Three proposed lower bounds for three attracting masses, 2, 7 and 7

In the 3D continuum (ħ = 1), three particles with masses 2, 7 and 7 have
H = p₁²/4 + p₂²/14 + p₃²/14 − 3/r₁₂ − 3/r₁₃ − 5/r₂₃.
E is the bottom of the spectrum at zero total momentum, with no exchange symmetry imposed.
Test these claims.
(a) Give the pairs 9/16, 9/16 and 7/8 of their own relative kinetic energy, which divides their ground states by those numbers: E ≥ −7/(9/16) − 7/(9/16) − (175/4)/(7/8).
(b) Pair 23 has at least −175/4, and particle 1, with reduced mass 7/4, is bound best when the pair is one point, so E ≥ −175/4 − (7/4)·6²/2.
(c) E is concave in the inverse masses and couplings, so they may be replaced by their means, 11/42 and 11/3. Hall and Post's bound then gives E ≥ −(9/8)·(11/3)²/(11/42).

Final and intermediate bounds are rounded outwards (lower ones down, upper ones up), with their coefficients rounded in the safe direction. Gaps come from the printed bounds.

1. A trial state. Any state's mean energy bounds E from above. Put r₁₂ = x + y, r₁₃ = x + z, r₂₃ = y + z, with volume r₁₂r₁₃r₂₃ dx dy dz. For the weight exp(−αx − βy − γz), let Π = αβγ. In units of 1/Π³, the overlap (the integral of 1) is 2(α + β + γ)(αβ + αγ + βγ) − 4Π, and the integral of 1/r₁₂ is 2α²β² + (α + β + γ)Π. By parts, ψ = e^(−F) has ⟨p²⟩ = ⟨∇²F⟩/2. Take ψ = exp(−r₁₂ − r₁₃ − 7r₂₃/2).
ψ² has (α, β, γ) = (4, 9, 9), Π = 324 and overlap 2·22·153 − 4·324 = 5436. 1/r₁₂ gives 2·36² + 7128 = 9720, 1/r₁₃ gives 2·36² + 7128 = 9720 and 1/r₂₃ gives 2·81² + 7128 = 20250.
Then p₁² gives 9720 + 9720 = 19440, p₂² gives 9720 + (7/2)·20250 = 80595 and p₃² gives 9720 + (7/2)·20250 = 80595. The kinetic energy is (1/4)·19440 + (1/14)·80595 + (1/14)·80595 = 114615/7 and the net attraction is 3·9720 + 3·9720 + 5·20250 = 159570.
Multiplying the exponents by λ gives ⟨H⟩ ≤ 3.0121λ² − 29.354λ. At λ ≈ 4.873, E ≤ −29.354²/(4·3.0121) ≤ −71.51.

2. A bound that holds. Each of these momenta is conjugate to its pair's separation, and is squared using p₁ + p₂ + p₃ = 0:
k₁₂ = 0.9p₁ − p₂/10, k₁₂² = 0.9p₁² + p₂²/10 − 0.09p₃²
k₁₃ = 0.9p₁ − p₃/10, k₁₃² = 0.9p₁² − 0.09p₂² + p₃²/10
k₂₃ = p₂/2 − p₃/2, k₂₃² = −p₁²/4 + p₂²/2 + p₃²/2
The kinetic energy is at least 0.158k₁₂² + 0.158k₁₃² + 0.139k₂₃², term by term:
p₁²: 0.9·0.158 + 0.9·0.158 − (1/4)·0.139 ≤ 1/4
p₂²: 0.1·0.158 − 0.09·0.158 + (1/2)·0.139 ≤ 1/14
p₃²: −0.09·0.158 + 0.1·0.158 + (1/2)·0.139 ≤ 1/14
As ak² − g/r ≥ −g²/(4a), E ≥ −(2·9/0.158 + 25/0.139)/4 ≥ −73.45.

3. The claims.
(a) comes to −74.89 (rounded down), and is sound. At zero total momentum the pairs' kinetic energies add up to the total with the weights (mᵢ + mⱼ)/16, which are 9/16, 9/16 and 7/8.
(b) comes to −75.25, and is sound. In Jacobi coordinates the kinetic energy has no cross term, and at fixed r₂₃ the outer part can be shared as 3 : 3 between two atoms.
(c) comes to −57.75, and is false: the trial state lies at least 13.76 below it. Concavity runs the other way: the symmetric system is the mean of the six relabellings of this one, so its energy is at least E.

Result: −73.45 ≤ E ≤ −71.51. Relative to the trial state's total binding, 71.51, the gaps are 2.7% (shared kinetic energy), 4.7% (claim (a)) and 5.2% (claim (b)).